Ranking seven arrangements of LiHe₂⁵⁺ at R = 0.6 bohr

Two electrons (three for doublets and quartets) move in the continuum around fixed charges Z = 3, 2 and 2. In atomic units Ĥ is the sum of h = −∇²/2 − ΣZ/r for each electron and the Coulomb energies among the electrons and among the centres. With R = 0.6, the shapes are:
(a) He(1), Li and He(2) lie on a line in that order, with spacing R (D∞h)
(b) Li, He(1) and He(2) lie on a line in that order, with spacing R (C∞v)
(c) He(1) and He(2) are each a distance R from Li, at an angle of 90° (C2v, in the yz plane)
(d) Li and He(2) are each a distance R from He(1), at an angle of 90° (Cs)
(e) He(1) and He(2) are each a distance R from Li, at an angle of 120° (C2v, in the yz plane)
(f) Li and He(2) are each a distance R from He(1), at an angle of 120° (Cs)
(g) Li, He(1) and He(2) form an equilateral triangle of side R (C2v, in the yz plane)
How are their lowest singlets, triplets, doublets and quartets ordered?

Bounds are rounded outwards (lower ones down, upper ones up). Widths come from the printed bounds.

Each shape's own Coulomb energy, and certified bounds on its lowest one-electron levels, are:

shape | centres' energy | lower bounds on the levels of h
(a) | 2·6/0.6 + 4/1.2 ≈ 23.333 | 1σg −11.019, 1σu −6.770, 1πu −4.715
(b) | 4/0.6 + 6/0.6 + 6/1.2 ≈ 21.667 | 1σ −10.245, 2σ −7.155, 1π −4.552
(c) | 2·6/0.6 + 4/0.8485 ≈ 24.714 | 1a₁ −11.391, 1b₂ −6.393, 2a₁ −5.905
(d) | 4/0.6 + 6/0.6 + 6/0.8485 ≈ 23.738 | 1a′ −10.957, 2a′ −6.940, 3a′ −5.476
(e) | 2·6/0.6 + 4/1.0392 ≈ 23.849 | 1a₁ −11.170, 1b₂ −6.626, 2a₁ −5.370
(f) | 4/0.6 + 6/0.6 + 6/1.0392 ≈ 22.440 | 1a′ −10.520, 2a′ −7.090, 3a′ −5.032
(g) | 4/0.6 + 2·6/0.6 ≈ 26.667 | 1a₁ −11.791, 2a₁ −6.590, 1b₂ −5.977

The electrons' repulsion is positive, so filling those levels gives a lower bound, called bare. Bazley's bound restores part of the repulsion, by the Cauchy–Schwarz inequality 1/r₁₂ ≥ (Q r₁₂ Q)⁻¹ on a set Q of orbital pairs. Correlated Gaussians give the upper bound. If that lies below Bazley's bound ρ on the next level of the same symmetry (or a later one, if several are treated together), their residual, weighted by the inverse kinetic energy, gives a third lower bound (Temple and Lehmann). The lowest singlet has no node and so is totally symmetric, while for other spins the lower bounds are taken over every symmetry and Gaussians are tried in the likeliest. The leading configurations' weights are uncertified. Energies below include the centres' own, unrounded. Each enclosure's width is divided by the difference between the table's highest and lowest upper bounds, and braces group overlapping enclosures.

singlet | lowest found | bare | Bazley | best enclosure | width
(a) | ¹Σg⁺ (1σg)² 98% | 1.295 | 3.145 | [3.25718080, 3.25718478] | 0.00019%
(b) | ¹Σ⁺ (1σ)² 98% | 1.176 | 2.827 | [2.9375443, 2.9375918] | 0.0022%
(c) | ¹A₁ (1a₁)² 99% | 1.932 | 3.788 | [3.9045849, 3.9045986] | 0.00064%
(d) | ¹A′ (1a′)² 98% | 1.823 | 3.567 | [3.6794578, 3.6795566] | 0.0046%
(e) | ¹A₁ (1a₁)² 98% | 1.509 | 3.358 | [3.47647527, 3.47648338] | 0.00038%
(f) | ¹A′ (1a′)² 98% | 1.400 | 3.089 | [3.1892519, 3.1893515] | 0.0047%
(g) | ¹A₁ (1a₁)² 99% | 3.084 | 4.952 | [5.0756773, 5.0756908] | 0.00063%

So (b) < (f) < (a) < (e) < (d) < (c) < (g), with (b) the lowest of these by at least 0.2516601. Of 21 comparisons with the upper bounds, the bare bounds settle 1, Bazley's 20 and the best 21. Without the centres' energy the order is (g) < (c) < (e) < (a) < (d) < (f) < (b).

triplet | lowest found | bare | Bazley | best enclosure | width
(a) | ³Σu⁺ 1σg 1σu over 99% | 5.544 | 6.652 | [6.6663623, 6.6663744] | 0.00029%
(b) | ³Σ⁺ 1σ 2σ over 99% | 4.266 | 5.288 | [5.311302, 5.311405] | 0.0025%
(c) | ³B₂ 1a₁ 1b₂ over 99% | 6.930 | 8.067 | [8.0877815, 8.0878315] | 0.0012%
(d) | ³A′ 1a′ 2a′ over 99% | 5.840 | 6.960 | [6.991583, 6.992062] | 0.011%
(e) | ³B₂ 1a₁ 1b₂ over 99% | 6.053 | 7.174 | [7.1931447, 7.1931797] | 0.00084%
(f) | ³A′ 1a′ 2a′ over 99% | 4.830 | 5.897 | [5.915739, 5.915966] | 0.0054%
(g) | ³A₁ 1a₁ 2a₁ over 99% | 8.285 | 9.474 | [9.499981, 9.500086] | 0.0025%

So (b) < (f) < (a) < (d) < (e) < (c) < (g), with (b) the lowest of these by at least 0.604334. Of 21 comparisons with the upper bounds, the bare bounds settle 13, Bazley's 21 and the best 21. Without the centres' energy the order is (g) < (d) < (a) < (e) < (c) < (f) < (b).

doublet | lowest found | bare | Bazley | best enclosure | width
(a) | ²Σu⁺ | −5.475 | −1.258 | [−1.09636, −1.09342] | 0.099%
(b) | ²Σ⁺ | −5.979 | −2.051 | [−1.8671, −1.8535] | 0.46%
(c) | ²B₂ | −4.461 | −0.212 | [−0.04256, −0.03514] | 0.25%
(e) | ²B₂ | −5.117 | −0.890 | [−0.71550, −0.71025] | 0.18%
(g) | ²A₁ | −3.506 | 0.906 | [1.0156, 1.1104] | 3.2%

No doublet was sought for (d) or (f). For the others (b) < (a) < (e) < (c) < (g), with (b) the lowest of these by at least 0.75714. Of 10 comparisons with the upper bounds, the bare bounds settle 0, Bazley's 10 and the best 10. Without the centres' energy the order is (g) < (c) < (e) < (a) < (b).

quartet | lowest found | bare | Bazley | best enclosure | width
(a) | ⁴Πg | 0.829 | 3.787 | [3.8028, 3.8225] | 0.63%
(b) | ⁴Π | −0.286 | 2.504 | [2.504, 2.5638] | 1.9%
(c) | ⁴B₂ | 1.025 | 4.235 | [4.2694, 4.2876] | 0.58%
(e) | ⁴B₂ | 0.683 | 3.768 | [3.7850, 3.8159] | 0.99%
(g) | ⁴B₂ | 2.308 | 5.634 | [5.634, 5.6965] | 2.0%

No quartet was sought for (d) or (f). For the others (b) < {(e), (a)} < (c) < (g), with (b) the lowest of these by at least 1.2212. Of 10 comparisons with the upper bounds, the bare bounds settle 0, Bazley's 9 and the best 9. Without the centres' energy the order is (g) < (c) < (e) < (a) < (b).